SU(2) electrons at fillings 1/5, 3/5 and 3/2 of bilayer graphene's N = 2 Landau level, with Rytova–Keldysh screening

Electrons with two degenerate flavours on the infinite plane are confined to bilayer graphene's N = 2 Landau level, with ν particles per flux quantum. Lengths are in magnetic lengths ℓ, and energies in e²/ℓ. The sheet is polarizable, with screening length 0.8. The pair potential is v(r) = ∫₀^∞ exp(−z) dz/√(r² + 0.64z²), with transform v̂(k) = 2π/(k(1 + 0.8k)). The level's form factor is F = 1 − (1/2)x + (1/16)x², with x = k². We bound ε, the least interaction energy per particle less the uniform mean field, over all flavour states, in this projected model.

Bounds are rounded outwards: lower ones and their terms down, and upper ones (the trial states' energies) up. Gaps and percentages come from the printed numbers.

The guiding centres Rⱼ have a structure factor s = ⟨|Σⱼ exp(ik·Rⱼ)|²⟩/N ≥ 0, averaged over angles and without the mean density's peak. Write x = k² and [f] = ∫s f exp(−x/2) dx. A particle has on average aₘ = 2ν − 2(−1)ᵐ + [Lₘ] ≥ 0 partners of relative angular momentum m, with Laguerre's Lₘ(x). Swapping a pair's flavours gives −(−1)ᵐ, so the SU(2) generators' structure factor, also nonnegative, has moments [Lₘ]′ = 3 − (3/2)aₘ for even m and −3 + (1/2)aₘ for odd m. Pairs of holes can't be negative in number either, so aₘ ≥ 12 − 12/ν for odd m and 4 − 4/ν for even m. With U = (1 − (1/2)x + (1/16)x²)² v̂/(4π), ε = ε₀ + [U]/2, where ε₀ = −½∫U exp(−x/2) dx = −0.27356, rounded down. Since s ≥ 0, any W ≤ U has [W] ≤ [U], and any Y ≥ 0 has [Y] ≥ 0. A certificate is a W whose moment the constraints bound from below. Interval arithmetic proves each inequality for all x > 0.

ν = 1/5.
W = 0.107755L₀ + 0.06405L₁ + 0.03662L₂ + 0.01449L₃ + 0.00901L₄ + 0.00249L₅ = 0.234415 − 0.22925x + 0.15905x²/2 − 0.07543x³/6 + 0.02146x⁴/24 − 0.00249x⁵/120 ≤ U
Y = 0.00001L₀ ≥ 0

x | 0.5 | 1 | 1.5 | 2.5 | 4 | 5.7 | 9.5 | 13.8
U | 0.2647 | 0.0879 | 0.0315 | 0.0028 | 0 | 0.0023 | 0.1673 | 1.221
W | 0.1382 | 0.0730 | 0.0314 | −0.0052 | −0.0071 | 0.0023 | 0.1325 | 1.220
Y | 0.00001 | 0.00001 | 0.00001 | 0.00001 | 0.00001 | 0.00001 | 0.00001 | 0.00001

So [W] − [Y]′ = 0.14468 − 0.46883ν + 0.10777a₀ + 0.06405a₁ + 0.03662a₂ + 0.01449a₃ + 0.00901a₄ + 0.00249a₅, and ε ≥ −0.27356 + 0.02545 = −0.24811.

ν = 3/5. No short certificate was found that gains much.

ν = 3/2. No short certificate was found that gains much.

Upper bounds come from Hartree–Fock states with full flavours and one partly filled. Uniform occupation f of a flavour gives its particles fε₀.

State | ν = 1/5 | ν = 3/5 | ν = 3/2
uniform occupation | −0.0547 | −0.1641 | −0.2279
stripes | −0.2003 (period 5.5) | −0.2453 (period 4.7) | −0.2621 (period 4.6)
triangular Wigner crystal | −0.2309 | −0.2536 (of holes) | −0.2641
triangular crystal of 2-particle bubbles | −0.1826 | −0.2493 (of holes) | −0.2638
triangular crystal of 3-particle bubbles | −0.1253 | −0.2387 (of holes) | −0.2617
triangular crystal of 4-particle bubbles | – | −0.2249 (of holes) | −0.2583

Optimized lower bounds follow, first from the pair constraints up to a given m, and last with one group of them left out.

Constraints | ν = 1/5 | ν = 3/5 | ν = 3/2 | Time
s ≥ 0 alone | −0.2736 | −0.2736 | −0.2736 | –
m ≤ 1 | −0.2714 | −0.2736 | −0.2736 | 0.04 s
m ≤ 3 | −0.2574 | −0.2736 | −0.2736 | 0.06 s
m ≤ 5 | −0.2481 | −0.2736 | −0.2736 | 0.07 s
m ≤ 7 | −0.2467 | −0.2733 | −0.2734 | 0.09 s
m ≤ 11 | −0.2467 | −0.2733 | −0.2734 | 0.1 s
m ≤ 15 | −0.2466 | −0.2733 | −0.2734 | 0.2 s
m ≤ 19 | −0.2465 | −0.2733 | −0.2734 | 0.2 s
m ≤ 19 without aₘ ≥ 0 | −0.2736 | −0.2736 | −0.2734 | –
m ≤ 19 without the flavour channel | −0.2465 | −0.2733 | −0.2734 | –
m ≤ 19 without hole pairs | – | – | −0.2736 | –

With gaps relative to the best trial energy:
At ν = 1/5, −0.2465 ≤ ε ≤ −0.2309 (6.8%); at maximal polarization, the pair constraints of the one partly filled flavour give ε ≥ −0.2463.
At ν = 3/5, −0.2733 ≤ ε ≤ −0.2536 (7.8%); at maximal polarization, the pair constraints of the one partly filled flavour give ε ≥ −0.2708.
At ν = 3/2, −0.2734 ≤ ε ≤ −0.2641 (3.5%); at maximal polarization, the pair constraints of the one partly filled flavour give no better bound.